Ground-state bootstrap of a soft mode with two components

On the whole of ℝ², with ħ = 1, H = ½(p_x² + p_y²) + V and
  V = 3(x² + y²) + 0.25(x² + y²)² + 0.5(x³ − 3xy²) − 3x².
Bound the ground energy E₀ on both sides.

Bounds, including derived ones, are rounded outwards (lower ones down, upper ones up). Widths, growth factors and percentages come from the printed numbers, and keep two significant digits.

Expanded, V = 0.25x⁴ + 0.5x²y² + 0.25y⁴ + 0.5x³ − 1.5xy² + 3y². The ground state is invariant under y → −y. The partial derivatives of V are
  V_x = x³ + xy² + 1.5x² − 1.5y²
  V_y = x²y + y³ − 3xy + 6y
Stationarity, ⟨[H, O]⟩ = 0, gives
  O = xp_x: ⟨p_x²⟩ = ⟨x⁴⟩ + ⟨x²y²⟩ + 1.5⟨x³⟩ − 1.5⟨xy²⟩
  O = yp_y: ⟨p_y²⟩ = ⟨x²y²⟩ + ⟨y⁴⟩ − 3⟨xy²⟩ + 6⟨y²⟩
  O = p_x: ⟨x³⟩ + ⟨xy²⟩ + 1.5⟨x²⟩ − 1.5⟨y²⟩ = 0
So E₀ = ⟨ε⟩, with ε = 0.75x⁴ + 1.5x²y² + 0.75y⁴ + 1.25x³ − 3.75xy² + 6y².

Every state has ⟨O†O⟩ ≥ 0, and the ground state also has ⟨O†[H, O]⟩ ≥ 0, as O cannot lower its energy. For O = ∂_x + W, with a polynomial W, these are ⟨P⟩ ≥ 0 and ⟨N⟩ ≥ 0, where
  P = xV_x + W² − W_x, N = ½V_xx − 2WV_x + 0.5|∇W|², and likewise in the other variables.

From below:
  O = ∂_x + 0.3 + 0.6x + 0.1x² − 0.5y²: P₁ = 1.01x⁴ + 0.9x²y² + 0.25y⁴ + 1.62x³ − 2.1xy² + 0.42x² − 0.3y² + 0.16x − 0.51
  O = ∂_y + 2.6y − 0.6xy: P₂ = 1.36x²y² + y⁴ − 6.12xy² + 12.76y² + 0.6x − 2.6
  ε − 0.5P₁ − 0.5P₂ = 0.245x⁴ + 0.37x²y² + 0.125y⁴ + 0.44x³ + 0.36xy² − 0.21x² − 0.23y² − 0.38x + 1.555
This equals 1.37 + Σ vᵀGv, where the positive pivots of G's Gaussian elimination show that it is a sum of squares:
  v = (y², x², x, 1), G = [0.125, 0.154, 0.145, −0.1355; 0.154, 0.245, 0.22, −0.21; 0.145, 0.22, 0.21, −0.19; −0.1355, −0.21, −0.19, 0.185], pivots ≈ 0.13, 0.055, 0.011, 0.0045
  v = (xy, y), G = [0.062, 0.035; 0.035, 0.041], pivots ≈ 0.062, 0.021
Hence E₀ ≥ 1.37.

From above:
  O = ∂_x + 0.21 − 0.03x + 0.68x² − 1.1y² + 0.52x³ + 0.32xy²: P₃ = 0.2704x⁶ + 0.3328x⁴y² + 0.1024x²y⁴ + 0.7072x⁵ − 0.7088x³y² − 0.704xy⁴ + 1.4312x⁴ − 0.5152x²y² + 1.21y⁴ + 1.6776x³ − 1.2996xy² − 1.2735x² − 0.782y² − 1.3726x + 0.0741
  O = ∂_x + 1.7x + 0.06x² + 0.01y² + 0.05x³ + 0.04xy²: N₄ = −0.1x⁶ − 0.18x⁴y² − 0.08x²y⁴ − 0.27x⁵ − 0.11x³y² + 0.1xy⁴ − 3.56875x⁴ − 3.2408x²y² + 0.0308y⁴ − 5.082x³ + 5.1064xy² + 1.7622x² + 0.5682y² + 1.704x + 1.445
  O = ∂_y + 2.1y − 1.1xy + 0.16x²y + 0.33y³: P₅ = 0.0256x⁴y² + 0.1056x²y⁴ + 0.1089y⁶ − 0.352x³y² − 0.726xy⁴ + 2.882x²y² + 2.386y⁴ − 7.62xy² − 0.16x² + 9.42y² + 1.1x − 2.1
  O = ∂_y + 3.1y + 0.02x²y + 0.05y³: N₆ = −0.04x⁴y² − 0.14x²y⁴ − 0.1y⁶ + 0.12x³y² + 0.3xy⁴ + 0.0002x⁴ − 6.4362x²y² − 6.78875y⁴ + 18.6xy² + 0.562x² − 35.235y² − 1.5x + 7.805
  −ε − 0.098P₃ − 0.28N₄ − 0.19P₅ − 0.22N₆ + 0.15V_x = 0.0015008x⁶ + 0.0217216x⁴y² + 0.0231008x²y⁴ + 0.001309y⁶ + 0.0062944x⁵ + 0.1407424x³y² + 0.112932xy⁴ + 0.1089484x⁴ + 0.3262976x²y² + 0.162981y⁴ + 0.1585552x³ − 0.0466312xy² − 0.236853x² − 0.34556y² − 0.2216052x − 1.7299618
This equals −1.97 + Σ vᵀGv:
  v = (xy², x³, y², x², x, 1), G = [0.0325008, 0.0008608, 0.056466, 0.06, 0.048, −0.083; 0.0008608, 0.0015008, 0.0103712, 0.0031472, −0.0027, −0.0062; 0.056466, 0.0103712, 0.162981, 0.1151488, 0.0596844, −0.17278; 0.06, 0.0031472, 0.1151488, 0.1143484, 0.0854776, −0.16; 0.048, −0.0027, 0.0596844, 0.0854776, 0.083147, −0.1108026; −0.083, −0.0062, −0.17278, −0.16, −0.1108026, 0.2400382], pivots ≈ 0.033, 0.0015, 0.012, 0.0017, 9.7×10⁻⁴, 0.0081
  v = (y³, x²y), G = [0.001309, −0.0047; −0.0047, 0.02], pivots ≈ 0.0013, 0.0031
Hence E₀ ≤ 1.97.

Give weight 1 to x and y and weight 2 to each momentum. Both conditions, for all O up to a total weight, and stationarity, for products of two such O, form a semidefinite program in the moments. Its least and greatest ⟨H⟩ bound E₀, and its duals are checked exactly. The width between the bounds is relative to the zero-point energy, E₀ − min V ≈ 2.04.

constraints | free moments | lower | upper | width | seconds
⟨V⟩ with position moments only | 8 | −0.4219 | none | — | 0.01
weight 2, without ⟨O†[H, O]⟩ ≥ 0 | 7 | 1.40 | none | — | 0.01
weight 2 (8 operators) | 9 | 1.40 | 1.96 | 0.27 | 0.03
weight 3 (16 operators) | 19 | 1.6162 | 1.663 | 0.023 | 0.05
weight 4 (30 operators) | 29 | 1.620771 | 1.6222 | 7.0×10⁻⁴ | 0.2
weight 5 (50 operators) | 47 | 1.62079772 | 1.6208020 | 2.1×10⁻⁶ | 0.8
weight 6 (80 operators) | 64 | 1.62079783 | 1.62079787 | 2.0×10⁻⁸ | 3

Trial states give E₀ ≤ 1.639 (Hartree product) and E₀ ≤ 1.62079784 (44 oscillator states a variable). The bootstrap's upper bound passes the first at weight 4.

With constraints left out at weight 4, each bound's distance from the opposite end of the best interval, [1.62079783, 1.62079784], grows by the factor in brackets:

restriction | lower | upper
momenta appear in no product | 1.6126 (×310) | 1.94 (×230)
no product of two momenta | 1.62052 (×10) | 1.6224 (×1.1)
no O above weight 2 mixes variables | 1.6195 (×48) | 1.644 (×17)
⟨O†O⟩ only without momenta | 1.528 (×3500) | 1.703 (×59)
no O of weight 4 acts on y | 1.62031 (×18) | 1.632 (×8.0)

The same constraints bound other means. The further columns are uncertified.

mean of | certified at weight 4 | a loose optimum at weight 2, without ⟨O†[H, O]⟩ ≥ 0 | Hartree product state
x | [−0.3917, −0.3871] | −0.46 | −0.38
x² | [0.7117, 0.7206] | 1.14 | 0.70
y² | [0.17823, 0.17842] | 0.18 | 0.17
x²y² | [0.1113, 0.1126] | 0.15 | 0.12
x⁴ | [1.411, 1.430] | 2.13 | 1.34
p_x² | [0.4744, 0.4762] | 0.28 | 0.48

The covariance of x² and y² is in [−0.0173, −0.0142], so they are anticorrelated. A Gaussian with variances 0.51 and 0.17, centred at (−0.4, 0), gives E₀ ≤ 1.6569, above the best upper bound by 1.8% of the zero-point energy. The harmonic approximation min V + ½Σω, with min V ≈ −0.422 and ω ≈ 1.5, 3.57, gives 2.113, which is provably too high.